Weighted clusters for the spin-1/2 Heisenberg model on the breathing kagome lattice, J = (−0.8, 1)

Spins 1/2 sit on the infinite breathing kagome lattice. Its 2D cell has three sites (A1 to A3), and A2(1,−1) is A2 shifted by (1,−1) cells. Each cell's six bonds form two symmetry classes:
class 1, J₁ = −0.8: A1–A2, A1–A3, A2–A3 (making triangles)
class 2, J₂ = 1: A1–A2(1,−1), A1–A3(0,−1), A2–A3(−1,0) (making triangles)
H = Σ J Sᵢ·Sⱼ counts each bond once, with ħ = 1. Bound the ground-state energy per site, e.

Bounds are rounded outwards (lower ones down, upper ones up), and a tiny safety margin can shift even round values. Unless stated otherwise, gaps and percentages come from the printed numbers.

Let c₁, c₂ be the means of ⟨S·S⟩ over each class. Then e = −0.8 c₁ + c₂. Adding angular momenta shows −c₁ ≥ −1/4 on a bond and 3c₂ ≥ −3/4 on a triangle (A1, A3(0,−1), A2(1,−1)). Multiplying by 0.8 and 1/3 and summing gives e ≥ −0.4500.

Any state bounds e from above. These repeat a unit along the given cell vectors, perhaps with commuting or disjoint gates on top, so that interval arithmetic can evaluate them on the infinite lattice.
optimized unit | repeated by | e ≤
nine unentangled spins | (1,1) (1,−2) | −0.325 + 10⁻⁶
nine spins with 18 commuting gates exp(−iθSᶻSᶻ), one a bond, in local axes | (1,1) (1,−2) | −0.3823
one 15-site and one 3-site cluster | (3,−3) (1,1) | −0.3856
one 15-site and one 3-site cluster joined by three 4-site and one 3-site gate | (3,−3) (1,1) | −0.3870

For Anderson's cluster bound, spread one cell's total couplings, −2.4 for c₁ and 3 for c₂, over the matching terms in a cluster, to make an operator W. Averaged over its symmetry copies, ⟨W⟩ = 3e in the ground state, so e ≥ λ/3 for its lowest eigenvalue λ. The weights can be tuned, and other terms added with weights that cancel over equivalent places, since neither changes that average. These are five of 46 clusters tried with tuned weights, each the best trade-off of bound and simplicity in its size range, except II, picked as a weaker contrast:
I, A1 with its four neighbours: A1, A2, A3, A3(0,−1), A2(1,−1)
II, a hexagon: A1, A2, A3(−1,0), A1(−1,0), A2(0,−1), A3(0,−1)
III, a class-2 triangle with five of its six neighbours: A1, A3(0,−1), A2(1,−1), A2, A3, A1(0,−1), A2(0,−1), A1(1,−1)
IV, a class-2 triangle with its six neighbours and two further sites: A1, A3(0,−1), A2(1,−1), A2, A3, A1(0,−1), A2(0,−1), A1(1,−1), A3(1,−1), A2(1,−2), A3(0,−2)
V, A1 with its four neighbours and eight further sites: A1, A2, A3, A3(0,−1), A2(1,−1), A2(0,−1), A3(1,−1), A1(0,−1), A1(1,−1), A2(1,0), A3(−1,0), A1(0,1), A1(−1,1)

The table has certified lower bounds on e, with the number of free weights in brackets. The gap is from a row's best bound to the best trial state's energy, relative to that energy's magnitude, 0.3870.
cluster | sites | bonds by class | equal weights | tuned weights | added pair terms | added four-site terms | gap | seconds
I | 5 | 3+3 | −0.4501 | −0.4324 (2) | none free | none free | 12% | <0.1
II | 6 | 3+3 | −0.7949 | none free | none free | none free | 105% | <0.1
III | 8 | 7+3 | −0.4364 | −0.4283 (8) | −0.4262 (21) | −0.4245 (159) | 9.7% | 0.4
IV | 11 | 9+6 | −0.4364 | −0.4199 (13) | −0.4167 (41) | not run | 7.7% | 2
V | 13 | 9+9 | −0.4390 | −0.4155 (8) | −0.4124 (28) | not run | 6.6% | 2
On V, tuned weights close 45% of the gap from −0.4390 and added pair terms 6.0%. The 5 sites of I beat the 6 of II by 0.3625.

Number the sites of V from 1 to 13. Each row's terms share its weight evenly.
for | terms | equal weight | mean in a ground state of that W | tuned weight
c₁ | 1–2, 1–3 | −8/15 | 0.241 | −1.272
c₁ | 2–3 | −4/15 | 0.250 | −0.151
c₁ | 4–6, 5–7 | −8/15 | 0.241 | −0.614
c₁ | 4–8, 5–9 | −8/15 | 0.241 | −0.613
c₁ | 6–8, 7–9 | −8/15 | 0.250 | 0.25
c₂ | 1–4, 1–5 | 2/3 | −0.231 | 1.305
c₂ | 2–11, 3–10 | 2/3 | 0.000 | 0.421
c₂ | 2–13, 3–12 | 2/3 | 0.000 | 0.421
c₂ | 4–5 | 1/3 | −0.231 | 0.555
c₂ | 10–12, 11–13 | 2/3 | −0.750 | 0.298
Equal weights let c₂ be −0.750 on 10–12 but 0.000 on the equivalent 2–11. Tuning gives these two terms the weights 0.15 and 0.21, and both means become −0.233 in a mixture of the tuned W's lowest states. For total Sᶻ = 1/2, 3/2, 5/2, 7/2, 9/2, W's lowest levels are −1.2465, −1.2465, −1.2465, −1.2205, −0.8952, and no other sector goes below the least of them. With these rounded weights, interval Cholesky factorization proves W ≥ −1.2466, so e ≥ −0.4156. The table's −0.4155 comes from a separate certificate, with the weights tuned to seven decimals.

That optimum still tells apart operators that the lattice makes equivalent. Added terms equalize the sets (a), (b) and (c) in turn, each the best of up to four tried, using eleven of the 20 further free weights.
set | added terms | mean just before its turn | weight
(a) | S·S on 1–6, 1–7 | −0.113 | 0.061
(a) | S·S on 1–10, 1–11 | −0.147 | −0.011
(a) | S·S on 2–4, 3–5 | −0.158 | 0
(a) | S·S on 2–12, 3–13 | −0.167 | −0.091
(a) | S·S on 4–9, 5–8 | −0.219 | 0.013
(a) | S·S on 6–11, 7–10 | 0.040 | 0.028
(b) | S·S on 2–6, 3–7 | −0.145 | −0.039
(b) | S·S on 4–11, 5–10 | −0.062 | 0.06
(b) | S·S on 8–9 | −0.140 | −0.029
(b) | S·S on 12–13 | −0.122 | 0.008
(c) | S·S on 2–7, 3–6 | −0.141 | 0.01
(c) | S·S on 2–8, 3–9 | −0.157 | −0.02
(c) | S·S on 6–9, 7–8 | −0.216 | −0.026
(c) | S·S on 8–11, 9–10 | −0.111 | 0.036
The ten earlier weights are now −1.112, −0.373, −0.478, −0.643, 0.206, 1.235, 0.47, 0.449, 0.553, 0.293. With this rounding, W ≥ −1.2385, so e ≥ −0.4129, a gain of 0.0027. With unrounded weights, the three steps bring 39%, 38% and 23% of the gain. The table's −0.4124 comes from a separate certificate, with all 28 free weights tuned to seven decimals.

The best lower bound is the table's entry for V with added pair terms, whose certificate isn't printed. So −0.4124 ≤ e ≤ −0.3870, which is 0.0620 to 0.0874 below the unentangled state's −0.325. Diagonalizing 18 sites with periods (3,−3) (1,1) gives an uncertified −0.4086.
uncertified mean | optimum of cluster V | best trial state | difference × coefficient in e
c₁ | 0.2258 | 0.2077 | 0.0145
c₂ | −0.2317 | −0.2208 | 0.0109
The last column adds up to 0.0254, which is cluster V's gap.

Retuning cluster V, without added terms, at other values of J₁ gives these bounds, beside its uncertified means:
J₁ | e ≥ | c₁ | c₂
−1.4 | −0.5561 | 0.24 | −0.22
−1.2 | −0.5086 | 0.24 | −0.23
−1 | −0.4617 | 0.23 | −0.23
−0.6 | −0.3704 | 0.22 | −0.24
−0.4 | −0.3270 | 0.21 | −0.24
0 | −0.2501 | 0.01 | −0.25
Used as a trial state at another J₁, the original ground state has energy e + (c₁)(J₁ + 0.8), which can't be below that row's bound. Since e ≤ −0.3870, J₁ = 0 gives c₁ ≥ (−0.2501 + 0.3870)/0.8 ≥ 0.171.